Local energies for the Bose–Hubbard model on a graph of seven sites and 15 bonds

The bonds ⟨ij⟩ are 1–2, 1–3, 1–4, 2–3, 2–4, 2–5, 2–6, 3–4, 3–6, 3–7, 4–5, 4–6, 4–7, 5–6, 6–7. N bosons have H = −Σ t(bᵢ†bⱼ + bⱼ†bᵢ) + Σ U nᵢ(nᵢ − 1)/2. Enclose the lowest eigenvalue E₀ for
  (a) N = 2; t = 1; U = 2
  (b) N = 2; t = 3 on 2–3, 2–6, 3–6, 2 on 1–2, 1–3, 2–5, 3–7, 5–6, 6–7 and 1 elsewhere; U = −2 on site 4 and 3 elsewhere

Bounds are rounded outwards (lower ones down, upper ones up). Percentages come from the rounded numbers as printed.

(a) Use the symmetric wavefunction ψ of the N positions, labelled by the sites' occupations. A hop from a site with n bosons then carries a factor n. No off-diagonal element is positive, so by Perron–Frobenius some ground state is nonnegative and has every symmetry. Up to the site permutations (1 5 7)(2 6 3) and (1 5)(3 6), the amplitudes (with their weights) are ψ₁ on 2000000 (3), ψ₂ on 1100000 (12), ψ₃ on 1001000 (6), ψ₄ on 1000100 (6), ψ₅ on 1000010 (6), ψ₆ on 0200000 (3), ψ₇ on 0110000 (6), ψ₈ on 0101000 (6), ψ₉ on 0002000 (1). The weight w counts the configurations that share an amplitude, times N!/Π nᵢ!. H is symmetric for the squared norm Σ wψ², and ⟨H⟩ = Σ wψ(Hψ)/Σ wψ². On the amplitudes, H acts as
  (Hψ)₁ = 2ψ₁ − 4ψ₂ − 2ψ₃
  (Hψ)₂ = −ψ₁ − ψ₂ − ψ₃ − ψ₄ − ψ₅ − ψ₆ − ψ₇ − ψ₈
  (Hψ)₃ = −ψ₁ − 2ψ₂ − 2ψ₄ − ψ₅ − 2ψ₈ − ψ₉
  (Hψ)₄ = −2ψ₂ − 2ψ₃ − 2ψ₅
  (Hψ)₅ = −2ψ₂ − ψ₃ − 2ψ₄ − 2ψ₇ − ψ₈
  (Hψ)₆ = −4ψ₂ + 2ψ₆ − 4ψ₇ − 2ψ₈
  (Hψ)₇ = −2ψ₂ − 2ψ₅ − 2ψ₆ − 2ψ₇ − 2ψ₈
  (Hψ)₈ = −2ψ₂ − 2ψ₃ − ψ₅ − ψ₆ − 2ψ₇ − 2ψ₈ − ψ₉
  (Hψ)₉ = −6ψ₃ − 6ψ₈ + 2ψ₉
The row sums are −4, −8, −9, −6, −8, −8, −10, −11, −10, so E₀ ≥ −11 (Gershgorin).

For any positive ψ, the lowest level is a weighted average of the entry-by-entry ratios Hψ/ψ, as the overlap of ψ with that nonnegative ground state shows. So the least ratio is a lower bound (Barta), while ⟨H⟩ is an upper bound. ψ = (3, 4, 5, 3, 4, 5, 6, 6, 6) gives Hψ = (−20, −36, −39, −26, −37, −42, −50, −57, −54), with ratios of about −6.67, −9, −7.8, −8.67, −9.25, −8.4, −8.33, −9.5, −9. The least gives E₀ ≥ −19/2 = −9.5, and ⟨H⟩ = (−180 − 1728 − 1170 − 468 − 888 − 630 − 1800 − 2052 − 324)/(27 + 192 + 150 + 54 + 96 + 75 + 216 + 216 + 36) = −1540/177 ≤ −8.7005.

ψ = (6, 10, 11, 7, 10, 12, 14, 16, 15) gives Hψ = (−50, −86, −97, −62, −89, −104, −124, −139, −132), with ratios of about −8.33, −8.6, −8.82, −8.86, −8.9, −8.67, −8.86, −8.69, −8.8. The least gives E₀ ≥ −89/10 = −8.9, and ⟨H⟩ = (−900 − 10320 − 6402 − 2604 − 5340 − 3744 − 10416 − 13344 − 1980)/(108 + 1200 + 726 + 294 + 600 + 432 + 1176 + 1536 + 225) ≤ −8.7422.

Hence −8.9 ≤ E₀ ≤ −8.7422, a gap of 1.8% of the trial energy's depth below the best unsymmetrized configuration (at 0). Numerically (uncertified) E₀ ≈ −8.7439, so the lower bound has 99% of the slack.

(b) Now
  (Hψ)₁ = 3ψ₁ − 8ψ₂ − 2ψ₃
  (Hψ)₂ = −2ψ₁ − 3ψ₂ − ψ₃ − 2ψ₄ − 3ψ₅ − 2ψ₆ − 2ψ₇ − ψ₈
  (Hψ)₃ = −ψ₁ − 2ψ₂ − 2ψ₄ − ψ₅ − 4ψ₈ − ψ₉
  (Hψ)₄ = −4ψ₂ − 2ψ₃ − 4ψ₅
  (Hψ)₅ = −6ψ₂ − ψ₃ − 4ψ₄ − 4ψ₇ − ψ₈
  (Hψ)₆ = −8ψ₂ + 3ψ₆ − 12ψ₇ − 2ψ₈
  (Hψ)₇ = −4ψ₂ − 4ψ₅ − 6ψ₆ − 6ψ₇ − 2ψ₈
  (Hψ)₈ = −2ψ₂ − 4ψ₃ − ψ₅ − ψ₆ − 2ψ₇ − 6ψ₈ − ψ₉
  (Hψ)₉ = −6ψ₃ − 6ψ₈ − 2ψ₉
The row sums are −7, −16, −11, −10, −16, −19, −22, −17, −14, so E₀ ≥ −22.

ψ = (2, 3, 2, 2, 3, 5, 5, 3, 2) gives Hψ = (−22, −51, −29, −28, −51, −75, −90, −52, −34), with ratios of about −11, −17, −14.5, −14, −17, −15, −18, −17.33, −17. The least gives E₀ ≥ −18, and ⟨H⟩ = (−132 − 1836 − 348 − 336 − 918 − 1125 − 2700 − 936 − 68)/(12 + 108 + 24 + 24 + 54 + 75 + 150 + 54 + 4) = −8399/505 ≤ −16.6316.

ψ = (5, 11, 6, 6, 11, 18, 20, 11, 7) gives Hψ = (−85, −181, −101, −100, −187, −296, −338, −188, −116), with ratios of about −17, −16.45, −16.83, −16.67, −17, −16.44, −16.9, −17.09, −16.57. The least gives E₀ ≥ −188/11 ≥ −17.0910, and ⟨H⟩ = (−1275 − 23892 − 3636 − 3600 − 12342 − 15984 − 40560 − 12408 − 812)/(75 + 1452 + 216 + 216 + 726 + 972 + 2400 + 726 + 49) ≤ −16.7606.

Hence −17.0910 ≤ E₀ ≤ −16.7606, a gap of 2.2% of the trial energy's depth below the best unsymmetrized configuration (at −2). Numerically E₀ ≈ −16.7644, so the lower bound has 99% of the slack.